Which solvable potential comes closest to a potential that changes its power?

In the continuum in three dimensions, H = −∇² + V(r) (ħ = 1, mass ½), with V(r) = 30√(1 + r⁴). With n radial nodes, bound the levels (n = 0, ℓ = 1), (n = 0, ℓ = 2), (n = 1, ℓ = 1) and (n = 2, ℓ = 0) by pointwise comparison with solvable potentials. Errors, in brackets, are relative to the kinetic energy.

Bounds are rounded outwards (lower ones down, upper ones up). Errors and the gap come from the printed numbers.

Let U be V plus the centrifugal term. If U − W ≥ c everywhere, min–max puts each level above c plus W's level, and U − W ≤ c puts it below. Each c is proved in interval arithmetic, for rounded parameters. Only some of the forms tried are listed. On each side the last is the best, leaving aside any that barely improves on a simpler one. Errors are measured from the middle of the node count's interval.

For n = 0, ℓ = 1, U = 30√(1 + r⁴) + 2/r², and a validated node count gives 46.509 < E < 46.510, with a kinetic energy near 10.5.
- The oscillator form, W = s(s − 1)/r² + b²r², has the level b(4n + 2s + 1). With s = 2 and b = 3.97: W = 2/r² + 15.7609r² and U − W ≥ 25.52, tightest at r ≈ 0.79. Adding 3.97·5 ≈ 19.85 gives E ≥ 45.3 (12%).
- The Morse form, W = α²b²(e^(−2α(r − s)) − 2e^(−α(r − s))), has the level −α²(b − n − ½)² if b > n + ½, on the whole line, which only lowers it. With α = 0.81, s = 0.646 and b = 13.4: W = 117.809316[e^(−1.62(r − 0.646)) − 2e^(−0.81(r − 0.646))] and U − W ≥ 154.807, tightest at r ≈ 0.45 and 0.91. Adding −(0.81·12.9)² ≈ −109.182 gives E ≥ 45.62 (8.5%).
- From below, the search found no gain from moving s away from 2 in the oscillator form.
- Pseudoharmonic, with s = 2.89 and b = 5.48: W = 5.4621/r² + 30.0304r² and U − W ≤ 11.7, tightest at r ≈ 0.66. Adding 5.48·6.78 ≈ 37.15 gives E ≤ 48.9 (23%).
- The trigonometric Rosen–Morse form, W = s(s − 1)α²/sin²(αr) − bα cot(αr), has the level −b²/(2n + 2s)² + α²(n + s)² inside a wall at π/α. With α = 1.9, s = 2.46 and b = 5.3: W = 12.965676/sin²(1.9r) − 10.07 cot(1.9r) and U − W ≤ 26.531, tightest at r ≈ 0.49 and 0.97. Adding 4.674² − (5.3/4.92)² ≈ 20.686 gives E ≤ 47.22 (6.8%).
The gap is 15%. This is how far the two best curves lie from U:
r | 0.31 | 0.5 | 0.73 | 0.98 | 1.2
probability inside r | 2% | 15% | 50% | 85% | 97%
Morse, below | 2.43 | 0.07 | 0.24 | 0.06 | 1.58
trigonometric Rosen–Morse, above | 2.52 | 0.003 | 0.33 | 0.002 | 3.70

For n = 0, ℓ = 2, U = 30√(1 + r⁴) + 6/r², and a validated node count gives 54.826 < E < 54.827, with a kinetic energy near 15.6.
- Oscillator, with s = 3 and b = 4.36: W = 6/r² + 19.0096r² and U − W ≥ 23.2, tightest at r ≈ 0.90. Adding 4.36·7 ≈ 30.52 gives E ≥ 53.7 (7.2%).
- Morse, with α = 0.8, s = 0.786 and b = 15.2: W = 147.8656[e^(−1.6(r − 0.786)) − 2e^(−0.8(r − 0.786))] and U − W ≥ 192.601, tightest at r ≈ 0.59 and 1.1. Adding −(0.8·14.7)² ≈ −138.298 gives E ≥ 54.30 (3.4%).
- Pseudoharmonic, with s = 3.93 and b = 5.48: W = 11.5149/r² + 30.0304r² and U − W ≤ 7.79, tightest at r ≈ 0.79. Adding 5.48·8.86 ≈ 48.55 gives E ≤ 56.4 (10%).
- Trigonometric Rosen–Morse, with α = 1.5, s = 3.96 and b = 15.2: W = 26.3736/sin²(1.5r) − 22.8 cot(1.5r) and U − W ≤ 23.731, tightest at r ≈ 0.65 and 1.1. Adding 5.94² − (15.2/7.92)² ≈ 31.600 gives E ≤ 55.34 (3.3%).

For n = 1, ℓ = 1, U = 30√(1 + r⁴) + 2/r², and a validated node count gives 65.27 < E < 65.28, with a kinetic energy near 21.5.
- Oscillator, with s = 2 and b = 4.6: W = 2/r² + 21.16r² and U − W ≥ 21.26, tightest at r ≈ 1.0. Adding 4.6·9 ≈ 41.40 gives E ≥ 62.6 (12%).
- Morse, with α = 0.82, s = 0.653 and b = 14.7: W = 145.298916[e^(−1.64(r − 0.653)) − 2e^(−0.82(r − 0.653))] and U − W ≥ 180.26, tightest at r ≈ 0.36 and 1.2. Adding −(0.82·13.2)² ≈ −117.16 gives E ≥ 63.1 (10%).
- Oscillator, with s = 2 and b = 5.48: W = 2/r² + 30.0304r² and U − W ≤ 30, tightest at r = 0. Adding 5.48·9 ≈ 49.32 gives E ≤ 79.4 (66%).
- Pseudoharmonic, with s = 2.87 and b = 5.48: W = 5.3669/r² + 30.0304r² and U − W ≤ 11.92, tightest at r ≈ 0.66. Adding 5.48·10.74 ≈ 58.86 gives E ≤ 70.8 (26%).
- Trigonometric Rosen–Morse, with α = 1.6, s = 2.77 and b = 11.8: W = 12.551424/sin²(1.6r) − 18.88 cot(1.6r) and U − W ≤ 33.17, tightest at r ≈ 0.43 and 1.3. Adding 6.032² − (11.8/7.54)² ≈ 33.94 gives E ≤ 67.2 (9.0%).

For n = 2, ℓ = 0, U = 30√(1 + r⁴), and a validated node count gives 75.40 < E < 75.41, with a kinetic energy near 27.2.
- Morse, with α = 1.1, s = 0.303 and b = 8.75: W = 92.640625[e^(−2.2(r − 0.303)) − 2e^(−1.1(r − 0.303))] and U − W ≥ 108.14, tightest at r ≈ 0 and 1.1. Adding −(1.1·6.25)² ≈ −47.27 gives E ≥ 60.8 (54%).
- Oscillator, with s = 1 and b = 4.78: W = 22.8484r² and U − W ≥ 19.44, tightest at r ≈ 1.1. Adding 4.78·11 ≈ 52.58 gives E ≥ 72.0 (13%).
- Oscillator, with s = 1 and b = 5.48: W = 30.0304r² and U − W ≤ 30, tightest at r = 0. Adding 5.48·11 ≈ 60.28 gives E ≤ 90.3 (55%).
- Pseudoharmonic, with s = 1.62 and b = 5.48: W = 1.0044/r² + 30.0304r² and U − W ≤ 19.57, tightest at r ≈ 0.45. Adding 5.48·12.24 ≈ 67.08 gives E ≤ 86.7 (42%).
- Trigonometric Rosen–Morse, with α = 1.7, s = 1.77 and b = 9.16: W = 3.938781/sin²(1.7r) − 15.572 cot(1.7r) and U − W ≤ 41.59, tightest at r ≈ 0.28 and 1.4. Adding 6.409² − (9.16/7.54)² ≈ 39.60 gives E ≤ 81.2 (21%).

By these comparisons, the step from (n = 0, ℓ = 2) up to (n = 1, ℓ = 1) is between 7.7 and 12.9, which proves their order.